Two-electron density-matrix bounds for HAlAl with Al1–Al2 at 4.6 Å, (5e, 7o)

The model geometry is linear, with these bond lengths in Å: Al1–Al2 2.68; Al2–H 1.62. From there Al1–Al2 is set to 4.6 Å, the pieces moving rigidly. H is the Coulomb Hamiltonian of 5 electrons in the 7 natural orbitals of a ²B₁ CASSCF/cc-pVDZ solution, with 11 inner orbitals (7 a₁, 2 b₁, 2 b₂) kept full. This finite model is defined by its integrals in double precision, and its lower bounds say nothing about the continuum.

Orbitals (C2v labels; main atomic weights):
1 (a₁): Al1 3sσ
2 (a₁): σ on Al2; Al2 3s 73%, Al2 3p 23%
3 (b₁): Al1 3pπ
4 (b₂), 5 (b₁): Al2 3pπ
6 (b₂): Al1 3pπ
7 (a₁): Al1 3pσ

The determinant Φ with occupations |2210000⟩ and unpaired spins up lies at −484.3243 hartree. E is H's lowest doublet eigenvalue, in millihartree (mEh) from there, and −E will be called the correlation energy. How closely does each positivity condition bound E, and what does it forbid?

Energy bounds are rounded outwards (lower ones down, upper ones up). The gaps and percentages that follow come from the printed numbers, and are rounded down where marked ≥.

⟨H⟩ is linear in the one- and two-electron density matrices (the moments), so its minimum under conditions that every state obeys is a lower bound, here certified in interval arithmetic. The minimizing moments are called the optimum. With annihilators a, occupations n = a†a and their total N, ⟨B†B⟩ ≥ 0 for any linear combination B of monomials aa (D), a†a† (Q) or a†a (G). For aaa (T1) or a†aa (T2), the three-electron terms cancel in ⟨B†B + BB†⟩ ≥ 0. With S_z = S = 1/2, the sum rules are ⟨X(N↑ − 3)⟩ = ⟨X(N↓ − 2)⟩ = ⟨XS₊⟩ = 0 for X = 1 or a†a. They fix 3 ↑↑, 6 ↑↓ and 1 ↓↓ electron pairs, and 6, 20 and 10 hole pairs. The 503 distinct moments fill blocks of these sizes.
operators | A₁ | A₂ | B₁ | B₂
D, Q, ΔS_z = 0 | 17 | 8 | 12 | 12
D, Q, ΔS_z = ±1 | 5 | 4 | 6 | 6
G, ΔS_z = 0 | 34 | 16 | 24 | 24
G, ΔS_z = ±1 | 17 | 8 | 12 | 12
T1, ΔS_z = ±1/2 | 39 | 36 | 36 | 36
T1, ΔS_z = ±3/2 | 7 | 12 | 8 | 8
T2, ΔS_z = ±1/2 | 138 | 108 | 122 | 122
T2, ΔS_z = ±3/2 | 39 | 36 | 36 | 36

H couples Φ by V = 82 mEh to a function with occupations |2012000⟩ that lies Δ = 397 above it, so those two alone reach about Δ/2 − √(V² + Δ²/4) = −16. Full CI (124 ²B₁ functions) gives a state Ψ with the leading weights |2210000⟩ 0.892, |2012000⟩ 0.030, |2010200⟩ 0.029, |0210020⟩ 0.020, |0210002⟩ 0.016, |1210001⟩ 0.0068 and occupations 1.913, 1.872, 1.000, 0.064, 0.063, 0.045, 0.043. Ψ proves E ≤ −55.7154 and is numerically exact, so a lower bound's gap to that is its own slack. Among cheaper upper bounds, CISD (39 functions) gives −52.9, CISDT (86 functions) gives −53.2 and CISDTQ (119 functions) gives −55.7154, with excitations counted by orbital occupations.

In the ladder, Pauli caps each spin orbital at one electron. An eigenvalue is the least value of a condition's mean square over B with coefficients of norm 1, and the last column has those below −10⁻⁵ of the next two conditions, at each optimum.
conditions | E ≥ | gap | gap over −E | seconds | eigenvalues
D | −928 | 872.2846 | 1566% | 0.3 | Q −1.5, G −3.8
D+Pauli | −736 | 680.2846 | 1221% | 0.3 | Q −0.99, G −2.7
DQ | −340 | 284.2846 | 510% | 0.3 | G −1.2, T1 −0.50
DG | −58.64 | 2.9246 | 5.2% | 0.4 | Q −0.017, T1 −0.026
DQG | −56.795 | 1.0796 | 1.9% | 0.4 | T1 −0.010, T2 −0.018
DQG+T1 | −56.037 | 0.3216 | 0.58% | 0.8 | T2 −0.0088
DQG+T2 | −55.7214 | 0.0060 | 0.011% | 5.7 | –
DQG+T1+T2 | −55.7214 | 0.0060 | 0.011% | 5.3 | –

D alone lets orbital 2 [σ on Al2] hold 2.49 electrons, and Pauli closes 22% of the D gap.

The D+Pauli optimum violates Q, for example on orbital 2 [σ on Al2]. For B = a†₂↑a†₂↓, B†B = (1−n₂↑)(1−n₂↓) = 1 − n₂↑ − n₂↓ + n₂↑n₂↓ has the mean 0.062 in Ψ, but −0.884 in that optimum. In all, Q closes 58% of the D+Pauli gap. Imposing this inequality alone gives E ≥ −582, or 39% of the gain from Q.

The DQ optimum violates G, for example on orbitals 4 [Al2 3pπ] and 6 [Al1 3pπ]. For B = a†₄↑a₆↓, B†B = (1−n₄↑)n₆↓ = n₆↓ − n₄↑n₆↓ has the mean 0.021 in Ψ, but −0.497 in that optimum. In all, G closes 99.6% of the DQ gap. Imposing this inequality alone gains next to nothing. All of G on these 2 orbitals gives E ≥ −337, or 1.1% of the gain from G.

The DG optimum violates Q, for example on orbitals 1 [Al1 3sσ], 6 [Al1 3pπ] and 7 [Al1 3pσ]. Take B₁ = a†₇↑a†₇↓, B₂ = a†₆↑a†₆↓ and B₃ = a†₁↑a†₁↓.
rounded mean of | Ψ | DG
B₁†B₁ = (1−n₇↑)(1−n₇↓) = 1 − n₇↑ − n₇↓ + n₇↑n₇↓ | 0.975 | 0.968
B₂†B₂ = (1−n₆↑)(1−n₆↓) = 1 − n₆↑ − n₆↓ + n₆↑n₆↓ | 0.977 | 0.957
B₃†B₃ = (1−n₁↑)(1−n₁↓) = 1 − n₁↑ − n₁↓ + n₁↑n₁↓ | 0.038 | 0.035
B₁†B₂ = a₇↓a₇↑a†₆↑a†₆↓ = a†₆↑a†₆↓a₇↓a₇↑ | 0.020 | 0.022
B₁†B₃ = a₇↓a₇↑a†₁↑a†₁↓ = a†₁↑a†₁↓a₇↓a₇↑ | −0.127 | −0.139
B₂†B₃ = a₆↓a₆↑a†₁↑a†₁↓ = a†₁↑a†₁↓a₆↓a₆↑ | −0.142 | −0.155
For B = B₁ + B₂ + 6B₃, the last column gives ⟨B†B⟩ = 0.968 + 0.957 + 36×0.035 + 2×0.022 − 12×0.139 − 12×0.155 = −0.299, against 0.132 in Ψ. In all, Q closes 63% of the DG gap. Imposing this 3×3 block alone gives E ≥ −57.647, or 54% of the gain from Q. All of Q on these 3 orbitals gives E ≥ −57.624, or 55% of that gain.

The DQG optimum violates T1, for example on orbitals 1 [Al1 3sσ], 2 [σ on Al2], 3 [Al1 3pπ] and 4, 5 [Al2 3pπ]. Take B₁ = a₄↑a₃↑a₁↓ and B₂ = a₅↑a₄↑a₂↓ (braces are anticommutators).
rounded mean of | Ψ | DQG
{B₁†, B₁} = n₁↓n₃↑n₄↑ + (1−n₁↓)(1−n₃↑)(1−n₄↑) = 1 − n₁↓ − n₃↑ − n₄↑ + n₁↓n₃↑ + n₁↓n₄↑ + n₃↑n₄↑ | 0.035 | 0.028
{B₂†, B₂} = n₂↓n₄↑n₅↑ + (1−n₂↓)(1−n₄↑)(1−n₅↑) | 0.001 | 0.001
{B₁†, B₂} = −[n₄↑ + (1−n₄↑)]a†₁↓a†₃↑a₅↑a₂↓ = −a†₁↓a†₃↑a₅↑a₂↓ | 0.000 | 0.013
In the last column the cross term's size exceeds the Cauchy–Schwarz limit √(0.028×0.001) = 0.005. For B = B₁ − 2B₂, ⟨B†B + BB†⟩ = 0.028 + 4×0.001 − 4×0.013 = −0.020, against 0.039 in Ψ. In all, T1 closes 70% of the DQG gap. Imposing this 2×2 block alone gives E ≥ −56.789, or 0.8% of the gain from T1. All of T1 on these 5 orbitals gives E ≥ −56.643, or 20% of that gain.

The DQG optimum violates T2, for example on orbitals 2 [σ on Al2], 3 [Al1 3pπ] and 5 [Al2 3pπ]. Take B₁ = a†₅↓a₃↑a₂↑ and B₂ = a†₂↓a₅↑a₃↑.
rounded mean of | Ψ | DQG
{B₁†, B₁} = n₂↑n₃↑(1−n₅↓) + (1−n₂↑)(1−n₃↑)n₅↓ = n₅↓ + n₂↑n₃↑ − n₂↑n₅↓ − n₃↑n₅↓ | 0.931 | 0.937
{B₂†, B₂} = (1−n₂↓)n₃↑n₅↑ + n₂↓(1−n₃↑)(1−n₅↑) | 0.036 | 0.023
{B₁†, B₂} = [n₃↑ + (1−n₃↑)]a†₂↑a†₂↓a₅↓a₅↑ = a†₂↑a†₂↓a₅↓a₅↑ | −0.169 | −0.169
In the last column the cross term's size exceeds the Cauchy–Schwarz limit √(0.937×0.023) = 0.147. For B = B₁ + 5B₂, ⟨B†B + BB†⟩ = 0.937 + 25×0.023 − 10×0.169 = −0.178, against 0.141 in Ψ. In all, T2 closes 99.4% of the DQG gap. Imposing this 2×2 block alone gives E ≥ −56.777, or 1.7% of the gain from T2. All of T2 on these 3 orbitals gives E ≥ −56.756, or 3.6% of that gain.

The DQG+T1 optimum violates T2, for example on orbitals 1 [Al1 3sσ] and 5 [Al2 3pπ]. For B = a†₅↓a₅↑a₁↓, {B†, B} = n₁↓n₅↑(1−n₅↓) + (1−n₁↓)(1−n₅↑)n₅↓ = n₅↓ + n₁↓n₅↑ − n₁↓n₅↓ − n₅↑n₅↓ has the rounded mean 0.000 in Ψ, but −0.003 in that optimum. In all, T2 closes 98% of the DQG+T1 gap. Imposing this inequality alone gains next to nothing. All of T2 on these 2 orbitals gains next to nothing.

The optima's moments, here and above, are uncertified. In this selection, n with no arrow counts both spins.
rounded mean of | Ψ | DQG+T1+T2 | DQG+T1 | DQG | DQ
n₁ | 1.913 | 1.913 | 1.912 | 1.909 | 1.292
n₂ | 1.872 | 1.872 | 1.870 | 1.869 | 1.006
n₃ | 1.000 | 1.000 | 0.998 | 0.987 | 0.426
n₄ | 0.064 | 0.064 | 0.065 | 0.069 | 0.725
n₅ | 0.063 | 0.063 | 0.064 | 0.067 | 0.632
n₆ | 0.045 | 0.045 | 0.046 | 0.051 | 0.651
n₇ | 0.043 | 0.043 | 0.044 | 0.047 | 0.268
a†₄↑a†₄↓a₂↓a₂↑ | −0.171 | −0.171 | −0.171 | −0.171 | 0.015
a†₅↑a†₅↓a₂↓a₂↑ | −0.169 | −0.169 | −0.169 | −0.169 | −0.007
a†₆↑a†₆↓a₁↓a₁↑ | −0.142 | −0.142 | −0.142 | −0.146 | −0.039

So −55.7214 ≤ E ≤ −55.7154. CISD provably holds at least 52.9/56.795 ≥ 93.1% of the correlation energy by DQG, and 52.9/55.7214 ≥ 94.9% by DQG+T1+T2.